Lower bounds from smaller clusters, for charges (−2, −2, +3, +3) of masses (5, 5, 1.5, 1) in a plane

Four point charges move in a continuous plane, with H = Σ pᵢ²/2mᵢ + Σᵢ<ⱼ qᵢqⱼ/rᵢⱼ and ħ = 1. Particles 1 to 4 have charges −2, −2, +3, +3 and masses 5, 5, 1.5, 1. E is the bottom of the spectrum, at zero total momentum, with identical particles symmetric in space. Labels such as 13 name groups of particles. Bound E by splitting H.

Bounds are rounded outwards (lower ones down, upper ones up). Gaps, and percentages of them, come from the printed numbers.

If H is split into pieces, E is at least the sum of their ground energies. An attraction −g/r with kinetic energy νk²/2, where the momentum k is conjugate to the separation, has the ground energy −2g²/ν. An isolated pair has ν = 1/mᵢ + 1/mⱼ:
attracting pairs | g | ν | energy alone
13, 23 | 6 | 13/15 | −83.08
14, 24 | 6 | 1.2 | −60

Drop the repulsions (12, 34) and divide each particle's kinetic energy equally among its attractions. Rounded down, the pairs get ν₁₃ = ν₂₃ = 13/30; ν₁₄ = ν₂₄ = 0.6, so E ≥ −2[2 × 36/(13/30) + 2 × 36/0.6] ≥ −572.31. Better, particle 1 gives 0.92 to 13 and 0.08 to 14; 2 gives 0.92 to 23 and 0.08 to 24; 3 gives 0.5 to 13 and 0.5 to 23; 4 gives 0.5 to 14 and 0.5 to 24. Then ν₁₃ = ν₂₃ = 0.5173; ν₁₄ = ν₂₄ = 0.516, and E ≥ −2[2 × 36/0.5173 + 2 × 36/0.516] ≥ −557.44.

At zero total momentum p₁ can be eliminated, and any combination Σcₙpₙ with cⱼ − cᵢ = 1 (and c₁ = 0) is conjugate to the separation of i and j. A semidefinite program picks
k₁₃ = 0.448p₂ + p₃ + 0.277p₄, ν₁₃ = 0.634
k₁₄ = 0.308p₂ + 0.191p₃ + p₄, ν₁₄ = 0.765
k₂₃ = −0.448p₂ + 0.552p₃ − 0.171p₄, ν₂₃ = 0.634
k₂₄ = −0.308p₂ − 0.117p₃ + 0.692p₄, ν₂₄ = 0.765
To three decimals, Σνk² is 0.4p₂² + 0.866p₃² + 1.199p₄² + 0.4p₂·p₃ + 0.4p₂·p₄ + 0.4p₃·p₄, and twice the kinetic energy is 0.4p₂² + 0.867p₃² + 1.2p₄² + 0.4p₂·p₃ + 0.4p₂·p₄ + 0.4p₃·p₄. Unrounded, the latter minus the former is positive semidefinite. So E ≥ −2[2 × 36/0.634 + 2 × 36/0.765] ≥ −415.37.

A triple can also keep part of a repulsion. Each takes a positive part of the kinetic form, which fixes its three ν (rounded here, with their shares of the isolated values; the rest of each is spent in triples that lack that pair). Its energy is at least inf (hφ)/φ for its Hamiltonian h and any φ > 0 (Barta). Here log φ is a polynomial of 255 terms in compactified distances, and Bernstein expansions verify the infimum. With optimized shares:
134 (and likewise 234): potential −3.3/r₁₃ − 4.08/r₁₄ + 4.5/r₃₄, with ν₁₃ = 0.3852 (44%), ν₁₄ = 0.5670 (47%), ν₃₄ = 0.3169 (19%). Its pair 14 alone would have −58.72, and the triple is above −59.688.
123: potential −2.7/r₁₃ − 2.7/r₂₃ + 2.76/r₁₂, with ν₁₃ = 0.4031 (47%), ν₂₃ = 0.4031 (47%), ν₁₂ = 0.0322 (8.1%). Its pair 13 alone would have −36.17, and the triple is above −45.327.
124: potential −1.92/r₁₄ − 1.92/r₂₄ + 1.24/r₁₂, with ν₁₄ = 0.4356 (36%), ν₂₄ = 0.4356 (36%), ν₁₂ = 0.0142 (3.6%). Its pair 14 alone would have −16.93, and the triple is above −28.297.
So E ≥ −2 × 59.688 − 45.327 − 28.297 ≥ −193.00.

From above, 200 correlated Gaussians give E ≤ −155.06, in ball arithmetic. Relative to that energy:
pieces | E ≥ | gap | seconds
pairs, equal shares | −572.31 | 269% | –
pairs, tuned shares | −557.44 | 259% | –
pairs, mixed momenta | −415.37 | 168% | 0.02
triples | −193.00 | 24% | 150
Thus −193.00 ≤ E ≤ −155.06, from the row for triples. Triples close 85% of the gap that pairs leave.

The rest is uncertified. The triples' own trial energies add up to −190.68, so up to about 6.1% of their gap comes from bounding them, and the rest from the splitting. With the repulsions dropped, the best triples would give about −391. In the Gaussian state the repulsion is 51.2 (12) and 82.7 (34), or 51% of the pairs' gap of 260.31. Each triple's mean in that state exceeds its bound. The last column is the loss, relative to |E|, of the best splitting without that triple and its copies.
triple | mean | excess, over all copies | loss without it
134 (×2) | −47.553 | 24.270 | 61%
123 | −38.427 | 6.900 | 20%
124 | −21.529 | 6.768 | 4.4%

The relaxations' optimal ⟨1/r⟩, beside the Gaussian state's:
pairs | coupling | pairs' optimum | triples' optimum | Gaussians
12 | +4 | dropped | 10 | 12.8
13, 23 | −6 | 37.9 | 22 | 21.8
14, 24 | −6 | 31.4 | 18 | 15.3
34 | +9 | dropped | 6.3 | 9.19